Casimir inequalities for a spin-(2, ½, ½) Heisenberg strip with three sites, two triangles and one square per cell

Each cell n ∈ ℤ has spins aₙ, bₙ and cₙ of lengths 2, ½ and ½ (ħ = 1), and

H = Σₙ [aₙ·bₙ + aₙ·cₙ + bₙ·aₙ₊₁ + cₙ·aₙ₊₁ + bₙ·bₙ₊₁ + cₙ·cₙ₊₁].

Bound the ground-state energy per cell, e, in exact rationals by adding angular momenta.

Bounds and percentage ranges are rounded outwards (lower ends down, upper ends up), but a fraction's decimal after ≈ is rounded to the nearest. The gap and percentages come from the printed bounds.

Averaged over n, let x = ⟨aₙ·bₙ + aₙ·cₙ + bₙ·aₙ₊₁ + cₙ·aₙ₊₁⟩/4 and y = ⟨bₙ·bₙ₊₁ + cₙ·cₙ₊₁⟩/2, so that e = 4x + 2y. A block here is two groups of spins, with one coupling inside each and one between them. The pairs in a group of total length A add up to [A(A + 1) − Σs(s + 1)]/2, and groups of lengths A ≥ B have a scalar product in [−B(A + 1), AB]. A block's lowest level, averaged over its images under the lattice's symmetries, is a linear inequality on the means, and a linear program combines these.

Single bonds give x ≥ −3/2 and y ≥ −3/4, so e ≥ −6 − 3/2 = −15/2 = −7.5.

Blocks of three spins:
- b₁·(a₁ + a₂) ≥ −½×(4 + 1), so x ≥ −5/4 (the last optimum had −3/2).
- With b₁ + b₂ of length 0 or 1, a₂·(b₁ + b₂) + 3 b₁·b₂ is at least 0 − 9/4 = −9/4 or −3 + 3/4 = −9/4, so 2x + 3y ≥ −9/4 (was −21/4).
Then e = (8/3)x + (2/3)(2x + 3y) ≥ −10/3 − 3/2 = −29/6 ≈ −4.8333. An optimal point is x = −5/4, y = 1/12. Such blocks of four, five or six gain nothing in x and y alone.

Bring in the uncoupled p = ⟨aₙ·aₙ₊₁⟩ and q = ⟨aₙ·bₙ₊₁ + aₙ·cₙ₊₁ + bₙ·aₙ₊₂ + cₙ·aₙ₊₂⟩/4, which must cancel in the end:
- With a₁ + a₂ + b₂ of length ½, 3/2, 5/2, 7/2 or 9/2, 9 b₁·(a₁ + a₂ + b₂) + a₁·a₂ + a₁·b₂ + a₂·b₂ is at least −51/4, −63/4, −71/4, −75/4 or −75/4, so 19x + 9y + p + q ≥ −75/4.
- With a₂ + b₂ of length 3/2 or 5/2, −5 a₁·(a₂ + b₂) + 4 a₂·b₂ is at least −15 − 6 = −21 or −25 + 4 = −21, so 4x − 5p − 5q ≥ −21.
Then e = (2/23)(2x + 3y) + (40/207)(19x + 9y + p + q) + (8/207)(4x − 5p − 5q) ≥ −9/46 − 250/69 − 56/69 = −213/46 ≈ −4.6304. An optimal point is x = −27/23, y = 3/92, p = 3, q = 6/23.

Bring in the uncoupled r = ⟨bₙ·bₙ₊₂ + cₙ·cₙ₊₂⟩/2, which must cancel in the end:
- With b₁ + a₂ + a₃ + b₃ of length 0, 1, 2, 3, 4 or 5, 8 b₂·(b₁ + a₂ + a₃ + b₃) + b₁·a₂ + b₁·a₃ + b₁·b₃ + a₂·a₃ + a₂·b₃ + a₃·b₃ is at least −27/4, −55/4, −63/4, −67/4, −67/4 or −63/4, so 18x + 16y + p + 2q + r ≥ −67/4.
- With b₁ + a₂ and a₃ + b₃ of lengths (3/2, 3/2), (3/2, 5/2), (5/2, 3/2) or (5/2, 5/2), −5 (b₁ + a₂)·(a₃ + b₃) + 3 b₁·a₂ + 5 a₃·b₃ is at least −45/4 − 9/2 − 15/2 = −93/4, −75/4 − 9/2 + 5 = −73/4, −75/4 + 3 − 15/2 = −93/4 or −125/4 + 3 + 5 = −93/4, so 8x − 5p − 10q − 5r ≥ −93/4.
Then e = (62/351)(19x + 9y + p + q) + (1/39)(18x + 16y + p + 2q + r) + (62/1755)(4x − 5p − 5q) + (1/195)(8x − 5p − 10q − 5r) ≥ −775/234 − 67/156 − 434/585 − 31/260 = −359/78 ≈ −4.6026. An optimal point is x = −97/78, y = 29/156, p = 152/39, q = −9/13, r = 23/156.

All two-group blocks of up to six among seven consecutive spins (ordered a₁, b₁, c₁, a₂, …), with 9 unknowns, give e ≥ −4.5984 from 7 inequalities, a separate certificate that is not printed. The uncoupled p, q and r were picked with hindsight, by trying subsets of the means in this program's certificate.

From above, take products of blocks in which two groups at full length are coupled to their least total spin. The projection theorem gives the moments, and a bond between blocks has their product. Periods of 1, 2 and 3 cells were searched.
- Single spins, repeated every cell: point a₁ up and b₁, c₁ down. Then x = −1 and y = 1/4, so e ≤ −7/2 = −3.5.
- Pairs, repeated every two cells: couple a₂ with b₂ to total spin 3/2, pointing up, so that ⟨a₂·b₂⟩ = −3/2, ⟨aᶻ₂⟩ = 9/5 and ⟨bᶻ₂⟩ = −3/10; likewise a₃ with c₂, pointing up; point b₁, c₁ down. Then x = (−4×9/10 − 2×3/2 − 2×27/50)/8 = −24/25 and y = 3/20, so e ≤ −177/50 = −3.54.
- Up to four spins, repeated every two cells: couple a₂ + a₃ (spin 4) with b₂ + c₂ (spin 1) to total spin 3, pointing up, so that, for example, ⟨a₂·b₂⟩ = −5/4, ⟨aᶻ₂⟩ = 15/8 and ⟨bᶻ₂⟩ = −3/8; point b₁, c₁ down. Then x = (−4×15/16 − 4×5/4)/8 = −35/32 and y = 3/16, so e ≤ −4.

Numerically, weighted clusters of 9 spins certify e ≥ −4.518 (0.3 s for the best cluster tried), and a matrix-product state of bond dimension 32 certifies e ≤ −4.490 (1 s). The gap between the rational bounds −4.5984 (from all two-group blocks) and −4 is 0.598, about 13% of |e| ≈ 4.490. By the numerical bounds, the rational lower bound's own error is 13 to 19% of that gap.

The matrix-product state has x = −1.21846, y = 0.19151, p = 3.52185, q = −0.68050 and r = 0.13482 (uncertified). Its excess over −359/78 is the sum of each inequality's slack times its multiplier:

inequality | slack | multiplier | product
19x + 9y + p + q ≥ −75/4 | 0.16420 | 62/351 | 0.0290
18x + 16y + p + 2q + r ≥ −67/4 | 0.17755 | 1/39 | 0.0046
4x − 5p − 5q ≥ −21 | 1.91941 | 62/1755 | 0.0678
8x − 5p − 10q − 5r ≥ −93/4 | 2.02397 | 1/195 | 0.0104

These products, from the rounded means, add up to 0.1118.

With coupling J on the y bonds, e = 4x + 2Jy. Keep to coupled pairs. Other blocks then matter too:
- b₂·(b₁ + b₃) ≥ −½×(1 + 1), so y ≥ −1/2.

J | optimal x, y | e ≥
0 to 3 | −5/4, 1/12 | −5 + (1/6)J
3 to 4 | −3/8, −1/2 | −3/2 − J